Conserved strings in an Ising model with transverse fields on some sites on a strip of three triangles

Each site has a spin ½ with Pauli matrices X, Y, Z, and a string is a product of these. Find the lowest eigenvalue E₀, and the next, of
  (a) H = −Z₁Z₂ − 2Z₁Z₃ − 2Z₂Z₃ − Z₂Z₄ − 2Z₃Z₄ − 2Z₃Z₅ − Z₄Z₅ − 2X₃
  (b) H = 2Z₁Z₂ − 3Z₁Z₃ + 2Z₂Z₃ − 3Z₂Z₄ + 2Z₃Z₄ − 3Z₃Z₅ + 2Z₄Z₅ − 2X₅
  (c) H = 3Z₁Z₂ + 3Z₁Z₃ + 3Z₂Z₃ + 4Z₂Z₄ + 3Z₃Z₄ + 3Z₃Z₅ + 3Z₄Z₅ − X₅
  (d) H = −2Z₁Z₂ + 2Z₁Z₃ − 3Z₂Z₃ − 3Z₂Z₄ − 3Z₃Z₄ + 2Z₃Z₅ − 2Z₄Z₅ − X₁

Lower bounds are rounded down. Percentages come from the rounded numbers as printed.

(a) A sum Σ aP of mutually anticommuting strings squares to Σ a², so it is at least −√(Σ a²). Splitting the terms into such groups,
  −2X₃ − 2Z₁Z₃ ≥ −√(4 + 4) = −2√2
  −Z₁Z₂ − 2Z₂Z₃ − Z₂Z₄ − 2Z₃Z₄ − 2Z₃Z₅ − Z₄Z₅ ≥ −9 (term by term)
and E₀ ≥ −9 − 2√2 ≥ −11.8285.

The independent strings q₁ = Z₁Z₂, q₂ = Z₁Z₄ and q₃ = Z₁Z₅ commute with each other and with every term, so each can be set to ±1. Since Z₂Z₃ = q₁·Z₁Z₃, Z₃Z₄ = q₂·Z₁Z₃, Z₃Z₅ = q₃·Z₁Z₃, Z₁Z₂ = q₁, Z₂Z₄ = q₁q₂, Z₄Z₅ = q₂q₃,
  H = −q₁ − q₁q₂ − q₂q₃ + (−2 − 2q₁ − 2q₂ − 2q₃)Z₁Z₃ − 2X₃.
Here Z₁Z₃ and X₃ anticommute. In a sector their sum is traceless, and gives a square root with either sign.

Each row is a sector. Its lowest level is the constant, if any, minus the length of each vector of coefficients.
q₁ q₂ q₃ | constant | coefficients of Z₁Z₃, X₃ | lowest level
+ + + | −3 | (−8, −2) | −3 − 2√17 ≈ −11.246
+ + − | −1 | (−4, −2) | −1 − 2√5 ≈ −5.472
+ − + | 1 | (−4, −2) | 1 − 2√5 ≈ −3.472
+ − − | −1 | (0, −2) | −3
− + + | 1 | (−4, −2) | 1 − 2√5 ≈ −3.472
− + − | 3 | (0, −2) | 1
− − + | 1 | (0, −2) | −1
− − − | −1 | (4, −2) | −1 − 2√5 ≈ −5.472

Each choice of the q's and of the roots' signs holds two states. So E₀ = −3 − 2√17 ≈ −11.2462, with two states. The next level is −1 − 2√5, and the gap is 2 − 2√5 + 2√17 ≈ 5.7741. The first bound was 5.2% too low.

(b) Grouping the terms,
  −2X₅ − 3Z₃Z₅ ≥ −√(4 + 9) = −√13
  2Z₁Z₂ − 3Z₁Z₃ + 2Z₂Z₃ − 3Z₂Z₄ + 2Z₃Z₄ + 2Z₄Z₅ ≥ −14 (term by term)
and E₀ ≥ −14 − √13 ≥ −17.6056.

The independent strings q₁ = Z₁Z₂, q₂ = Z₁Z₃ and q₃ = Z₂Z₄ commute with each other and with every term, so each can be set to ±1. Since Z₄Z₅ = q₁q₂q₃·Z₃Z₅, Z₁Z₂ = q₁, Z₁Z₃ = q₂, Z₂Z₃ = q₁q₂, Z₂Z₄ = q₃, Z₃Z₄ = q₁q₂q₃,
  H = 2q₁ − 3q₂ + 2q₁q₂ − 3q₃ + 2q₁q₂q₃ + (−3 + 2q₁q₂q₃)Z₃Z₅ − 2X₅.
Here Z₃Z₅ and X₅ anticommute. In a sector their sum is traceless, and gives a square root with either sign.

q₁ q₂ q₃ | constant | coefficients of Z₃Z₅, X₅ | lowest level
+ + + | 0 | (−1, −2) | −√5 ≈ −2.236
+ + − | 2 | (−5, −2) | 2 − √29 ≈ −3.385
+ − + | −2 | (−5, −2) | −2 − √29 ≈ −7.385
+ − − | 8 | (−1, −2) | 8 − √5 ≈ 5.764
− + + | −12 | (−5, −2) | −12 − √29 ≈ −17.385
− + − | −2 | (−1, −2) | −2 − √5 ≈ −4.236
− − + | 2 | (−1, −2) | 2 − √5 ≈ −0.236
− − − | 4 | (−5, −2) | 4 − √29 ≈ −1.385

Each choice of the q's and of the roots' signs holds two states. So E₀ = −12 − √29 ≈ −17.3852, with two states. The next level is −2 − √29, and the gap is 10. The first bound was 1.3% too low.

(c) Grouping the terms,
  −X₅ + 3Z₃Z₅ ≥ −√(1 + 9) = −√10
  3Z₁Z₂ + 3Z₁Z₃ + 3Z₂Z₃ + 4Z₂Z₄ + 3Z₃Z₄ + 3Z₄Z₅ ≥ −19 (term by term)
and E₀ ≥ −19 − √10 ≥ −22.1623.

As before,
  H = 3q₁ + 3q₂ + 3q₁q₂ + 4q₃ + 3q₁q₂q₃ + (3 + 3q₁q₂q₃)Z₃Z₅ − X₅.

q₁ q₂ q₃ | constant | coefficients of Z₃Z₅, X₅ | lowest level
+ + + | 16 | (6, −1) | 16 − √37 ≈ 9.917
+ + − | 2 | (0, −1) | 1
+ − + | −2 | (0, −1) | −3
+ − − | −4 | (6, −1) | −4 − √37 ≈ −10.083
− + + | −2 | (0, −1) | −3
− + − | −4 | (6, −1) | −4 − √37 ≈ −10.083
− − + | 4 | (6, −1) | 4 − √37 ≈ −2.083
− − − | −10 | (0, −1) | −11

Each choice of the q's and of the roots' signs holds two states. So E₀ = −11, with two states. The next level is −4 − √37, and the gap is 7 − √37 ≈ 0.9172. The first bound was 101% too low.

(d) Grouping the terms,
  −X₁ − 2Z₁Z₂ ≥ −√(1 + 4) = −√5
  2Z₁Z₃ − 3Z₂Z₃ − 3Z₂Z₄ − 3Z₃Z₄ + 2Z₃Z₅ − 2Z₄Z₅ ≥ −15 (term by term)
and E₀ ≥ −15 − √5 ≥ −17.2361.

The independent strings q₁ = Z₂Z₃, q₂ = Z₂Z₄ and q₃ = Z₃Z₅ commute with each other and with every term, so each can be set to ±1. Since Z₁Z₃ = q₁·Z₁Z₂, Z₂Z₃ = q₁, Z₂Z₄ = q₂, Z₃Z₄ = q₁q₂, Z₃Z₅ = q₃, Z₄Z₅ = q₁q₂q₃,
  H = −3q₁ − 3q₂ − 3q₁q₂ + 2q₃ − 2q₁q₂q₃ + (−2 + 2q₁)Z₁Z₂ − X₁.
Here Z₁Z₂ and X₁ anticommute. In a sector their sum is traceless, and gives a square root with either sign.

q₁ q₂ q₃ | constant | coefficients of Z₁Z₂, X₁ | lowest level
+ + + | −9 | (0, −1) | −10
+ + − | −9 | (0, −1) | −10
+ − + | 7 | (0, −1) | 6
+ − − | −1 | (0, −1) | −2
− + + | 7 | (−4, −1) | 7 − √17 ≈ 2.877
− + − | −1 | (−4, −1) | −1 − √17 ≈ −5.123
− − + | 3 | (−4, −1) | 3 − √17 ≈ −1.123
− − − | 3 | (−4, −1) | 3 − √17 ≈ −1.123

Each choice of the q's and of the roots' signs holds two states. So E₀ = −10, with four states. The next level is −8, from a positive root in the row (+ + +), and the gap is 2. The first bound was 72% too low.